Barta's bound for the XXZ model on a 9-site fragment of the face-centred cubic lattice

For 9 spins 1/2, H = Σ (−SᵢˣSⱼˣ − SᵢʸSⱼʸ + 2 SᵢᶻSⱼᶻ) over 14 bonds: 1–2, 1–5, 2–3, 2–4, 2–5, 2–6, 3–6, 4–6, 5–7, 5–8, 5–9, 6–9, 7–9, 8–9. Bound the lowest energy E with total Sᶻ = 1/2, and the step from E to the lowest energy with Sᶻ = 3/2.

Bounds are rounded outwards (lower ones down, upper ones up) unless marked “about”, and the stars' minima are rounded down. Errors and the step's range come from the printed bounds.

Every exchange element is −1/2, though the graph has odd loops, so E ≥ min Hψ/ψ for any ψ > 0 on the 126 configurations with 4 spins down. If a counts antiparallel bonds, ψ = 1 has Hψ/ψ = 7 − 1.5a. As a is at most 11 and averages 14×2×4×5/(9×8) = 70/9, −9.5 ≤ E ≤ −4.666.

Take ψ = tᵃ with t = 1.44. Exchanging an antiparallel bond's spins adds −½t^(the change in a) to the diagonal energy. The worst configuration at each a:
a | configurations | down spins of the worst | Hψ/ψ
11 | 2 | {2,6,7,8} | −4 − ½(3t⁻¹ + 6t⁻² + 2t⁻³) ≥ −6.824
10 | 7 | {2,5,6,9} | −3 − ½(4 + 6t⁻¹) ≥ −7.084
9 | 36 | {3,5,6,9} | −2 − ½(t² + 2t + 2 + t⁻¹ + t⁻² + 2t⁻³) ≥ −6.401
8 | 33 | {2,3,5,7} | −1 − ½(2t² + 4t + 2t⁻¹) ≥ −6.649
7 | 24 | {1,2,3,7} | −½(2t² + 3t + 1 + t⁻¹) ≥ −5.081
6 | 16 | {3,6,7,9} | 1 − ½(4t³ + 2t²) ≥ −7.046
5 | 6 | {1,2,3,6} | 2 − ½(2t⁴ + t³ + t + 1) ≥ −5.013
3 | 2 | {2,3,4,6} | 4 − ½(2t⁶ + t³) ≥ −6.410
So E ≥ −7.084. Raising t worsens the row a = 6, and lowering it a = 10. Numerically, those values of a hold 1.2% and 30% of the true state's weight.

For comparison, a star of d bonds with Sᶻ = m has its lowest level at −Δ/4 − ½√((d+1)²/4 + (Δ² − 1)m²) if |m| ≤ (d − 1)/2, where Δ = 2 is the zz coupling. Its polarized states, at Δd/4, lie higher. H is half the sum of the stars of 2, 4 and 5 bonds around every site, with the minima −0.5 − ½√(1.5² + 3×0.5²), −0.5 − ½√(2.5² + 3×1.5²) and −0.5 − ½√(3² + 3×2²), so E ≥ ½(−5×1.367 − 2×2.303 − 2×2.792) = −8.5125.

The eigenvector certifies −6.10248 ≤ E ≤ −6.10247. Barta's and Rayleigh's bounds, each optimized, with parameters counted after symmetry and errors relative to that upper end:
  tᵃ (1 parameter): −7.081 (16%) and −5.947 (2.5%)
  a factor per bond and site (9 parameters): −6.461 (5.9%) and −6.053 (0.81%)
  + pairs at distance 2 (12 parameters): −6.285 (3.0%) and −6.084 (0.30%)
  + all pairs (12 parameters): −6.285 (3.0%) and −6.084 (0.30%)
Rayleigh's best t is about 1.706, and at its unrounded value Barta's bound is about −23.1.

With 3 spins down, such functions give [−5.288, −5.2327]. So by them alone the step lies between −5.288 + 6.084 = 0.796 and −5.2327 + 6.285 = 1.0523. That sector's eigenvector certifies [−5.23486, −5.23485], and the two eigenvectors narrow the difference to [0.86761, 0.86763].